Ground state of 9 particles with the Coulomb repulsion 1/r in a 3D harmonic trap

9 identical classical particles move in 3 dimensions, each with the energy U = ρ²/2 at distance ρ from the centre. Each of the 36 pairs adds v = 1/r, with r the straight-line distance. Enclose the lowest energy E₀ over all configurations.

Bounds are rounded outwards (lower ones down, upper ones up). Gaps come from the printed bounds.

The tangent in r² at r = 2.09 gives v ≥ 0.7177 − 0.054769r² (rounded outwards). As Σ_pairs r² ≤ 9 Σρ², each particle is left with U − 0.492921ρ² ≥ 0, and E₀ ≥ 25.83.

The best of 600 numerical descents (point group D3h), with its particles grouped by ρ, and with distances and energies from the unrounded positions:
particles | ρ | nearest r | ΣU | Σv within
9 | 1.41 to 1.43 | 1.615 | 9.0715 | 18.1430
The total, verified and rounded up, gives E₀ ≤ 27.215.

Let K(x, x′) = Σ_m K_m(ρ, ρ′) P_m(cos γ), with Legendre polynomials of the angle γ at the centre. If each K_m is a positive semidefinite form in a few functions of ρ, then Σ_ij K, with i = j included, is a sum of squares. Subtracting it and sharing the one-body terms among the pairs gives E₀ ≥ 36 min [v − 2K(x, x′) + W(x) + W(x′)] with W = [U − K(x, x)]/8. With functions adapted to the trial configuration above, a semidefinite program picks K at sampled positions, and the minimum is then bounded rigorously on small cells, and far out by the growth of U. Its dual, the relaxed optimum, is a pair distribution that no configuration need have. The table gives its (uncertified) particle count and mean ρ. Gaps are relative to 9a|v′(a)| = 5.56, with a = 1.62 the median nearest distance.
functions for m = 0, 1, … | relaxed optimum | lower bound | gap | seconds
3 1 | 9 at 1.39 | 25.95 | 23% | 4.9
3 1 1 1 | 9 at 1.35 | 26.822 | 7.1% | 6.9
4 2 2 1 1 1 | 9 at 1.42 | 27.178 | 0.67% | 5.8
5 3 2 2 2 1 1 | 9 at 1.42 | 27.177 | 0.68% | 5.4
5 4 3 3 2 2 1 1 1 0 1 | 9 at 1.42 | 27.191 | 0.43% | 6.6
Where the bound falls, the larger basis gained less than was lost in solving and verifying.

A harmonic costs nothing on a thin shell where its own sum vanishes. On the trial's largest row, the unrounded angles give Σ_ij P_m(cos γ) = 0, 0.002, 0.45, 1.77, 29.81, 9.5, 0.13, 7.78, 3.83, 18.33 for m = 1 to 10. Of the best kernel's gap of 0.024 (with shares from unrounded values), 47% is the trial's Σ_ij K, led by m = 3 (45%). Passing from sampled positions to whole cells loses 3%, and the rest is pairs above the minimum.

In all, 27.191 ≤ E₀ ≤ 27.215, a gap of 0.43% against the tangent's 25%.